Three lower bounds compared for a hindered plane rotor

(a) A plane rotor has H = −d²/dθ² + V with V = −(1/2) cos θ + 4 cos 2θ, on 2π-periodic functions and in units of its rotational constant. E₀ is its lowest energy among states odd in θ. Bound E₀ by a solvable potential, by a factorization and by Temple's inequality.
(b) As in (a), with V = −4 cos θ + 4 cos 2θ.

Bounds are rounded outwards (lower ones down, upper ones up). Gaps, percentages and ratios of misses come from the rounded numbers as printed.

(a) Writing ψ = f(θ) sin θ turns H into −∇² + V on f, where ∇²f = f″ + 2f′ cot θ, with weight sin²θ, and V gains the constant 1. With c = cos θ ∈ [−1, 1] and the constant 1 included, V = 8c² − c/2 − 3.

Without V, level n is n(n + 2). Since
  V + 241/80 = 8c² − c/2 + 1/80 = 5(c − 1/20)² + 3c² ≥ 0
min–max gives E₀ ≥ −241/80.

For real W(θ), integrating ‖f′ + Wf‖² by parts gives H = A†A + U, with A = d/dθ + W and U = V + div W − W², where div W = W′ + 2W cot θ. As A†A ≥ 0, E₀ ≥ inf U, and a number lies under U if the difference can be written with no negative term. With W = (bc + a) sin θ, U = b²c⁴ + 2abc³ + (a² − b² + 4b + 8)c² + (−2ab + 3a − 1/2)c − a² − b − 3, and inf U is largest near a = 0.0882 and b = −1.57. For W = (7/80 − 31c/20) sin θ,
  div W = −31c²/5 + 21c/80 + 31/20 and W² = −961c⁴/400 + 217c³/800 + 15327c²/6400 − 217c/800 + 49/6400
  U = 961c⁴/400 − 217c³/800 − 3807c²/6400 + 27c/800 − 9329/6400
  U + 3/2 = (961/400)(c² − 7c/124 − 1/8)² + (1 − c)(3c/1600 + 13/6400) + 71/25600 ≥ 0
so E₀ ≥ −3/2 = −1.5.

Let E₁ be the next level in this sector. Without V, level n is n(n + 2). Since
  V + 241/80 = 8c² − c/2 + 1/80 = 5(c − 1/20)² + 3c² ≥ 0
min–max gives E₁ ≥ 3 − 241/80 = −1/80 > −1/10. If E₁ ≥ ρ, then (H − E₀)(H − ρ) ≥ 0, so a state of mean energy η < ρ and variance σ² gives Temple's bounds η − σ²/(ρ − η) ≤ E₀ ≤ η.

For f = 1 − 2c²/3, (H + 1)f = −16c⁴/3 + c³/3 + 4c² − c/2 − 2/3. Averaging over the normalized measure, ⟨cⁿ⁺²⟩/⟨cⁿ⟩ = (n + 1)/(n + 4) and odd moments vanish, so ⟨c²⟩ = 1/4, ⟨c⁴⟩ = 1/8, ⟨c⁶⟩ = 5/64 and ⟨c⁸⟩ = 7/128. Then
  ‖f‖² = ⟨4c⁴/9 − 4c²/3 + 1⟩ = 1/18 − 1/3 + 1 = 13/18
  (f, (H + 1)f) = ⟨32c⁶/9 − 2c⁵/9 − 8c⁴ + 2c³/3 + 40c²/9 − c/2 − 2/3⟩ = 5/18 − 1 + 10/9 − 2/3 = −5/18
  ‖(H + 1)f‖² = ⟨256c⁸/9 − 32c⁷/9 − 383c⁶/9 + 8c⁵ + 205c⁴/9 − 40c³/9 − 61c²/12 + 2c/3 + 4/9⟩ = 14/9 − 1915/576 + 205/72 − 61/48 + 4/9 = 145/576
so η = −1 + (−5/18)/(13/18) = −18/13 and σ² = (145/576)/(13/18) − (5/13)² = 1085/5408. Thus E₀ ≥ −18/13 − (1085/5408)/(−1/10 + 18/13) = −4117/2672 > −1.541.

So −1.500 ≤ E₀ ≤ −1.384, a gap of 4.4% of the height above the bottom of the well (2.61). Numerically (uncertified) E₀ ≈ −1.3987. On the same scale the lower bounds −3.013, −1.500 and −1.541 miss it by 62%, 3.9% and 5.5%, and the upper by 0.56%. Here the factorization comes 0.1423/0.1013 ≈ 1.4 times closer than Temple's inequality.

(b) With c = cos θ ∈ [−1, 1] and the constant 1 included, V = 8c² − 4c − 3.

Without V, level n is n(n + 2). Since
  V + 7/2 = 8c² − 4c + 1/2 = 8(c − 1/4)² ≥ 0
min–max gives E₀ ≥ −7/2.

With W = (bc + a) sin θ, U = b²c⁴ + 2abc³ + (a² − b² + 4b + 8)c² + (−2ab + 3a − 4)c − a² − b − 3, and inf U is largest near a = 0.692 and b = −1.52. For W = (11/16 − 3c/2) sin θ,
  div W = −6c² + 33c/16 + 3/2 and W² = −9c⁴/4 + 33c³/16 + 455c²/256 − 33c/16 + 121/256
  U = 9c⁴/4 − 33c³/16 + 57c²/256 + c/8 − 505/256
  U + 397/200 = (9/4)(c² − 11c/24 − 1/16)² + (1/32)(c − 1/16)² + 703/204800 ≥ 0
so E₀ ≥ −397/200 = −1.985.

Without V, level n is n(n + 2). Since
  V + 7/2 = 8c² − 4c + 1/2 = 8(c − 1/4)² ≥ 0
min–max gives E₁ ≥ 3 − 7/2 = −1/2.

For f = 1 + c/2 − c²/2, (H + 2)f = −4c⁴ + 6c³ + 5c²/2 − 3c. Averaging over the normalized measure, ⟨cⁿ⁺²⟩/⟨cⁿ⟩ = (n + 1)/(n + 4) and odd moments vanish, so ⟨c²⟩ = 1/4, ⟨c⁴⟩ = 1/8, ⟨c⁶⟩ = 5/64 and ⟨c⁸⟩ = 7/128. Then
  ‖f‖² = ⟨c⁴/4 − c³/2 − 3c²/4 + c + 1⟩ = 1/32 − 3/16 + 1 = 27/32
  (f, (H + 2)f) = ⟨2c⁶ − 5c⁵ − 9c⁴/4 + 35c³/4 + c² − 3c⟩ = 5/32 − 9/32 + 1/4 = 1/8
  ‖(H + 2)f‖² = ⟨16c⁸ − 48c⁷ + 16c⁶ + 54c⁵ − 119c⁴/4 − 15c³ + 9c²⟩ = 7/8 + 5/4 − 119/32 + 9/4 = 21/32
so η = −2 + (1/8)/(27/32) = −50/27 and σ² = (21/32)/(27/32) − (4/27)² = 551/729. Thus E₀ ≥ −50/27 − (551/729)/(−1/2 + 50/27) = −176/73 > −2.411.

So −1.985 ≤ E₀ ≤ −1.851, a gap of 5.1% of the height above the bottom of the well (2.61). Numerically (uncertified) E₀ ≈ −1.8934. On the same scale the lower bounds −3.500, −1.985 and −2.411 miss it by 62%, 3.5% and 20%, and the upper by 1.6%. Here the factorization comes 0.5176/0.0916 ≈ 5.7 times closer than Temple's inequality.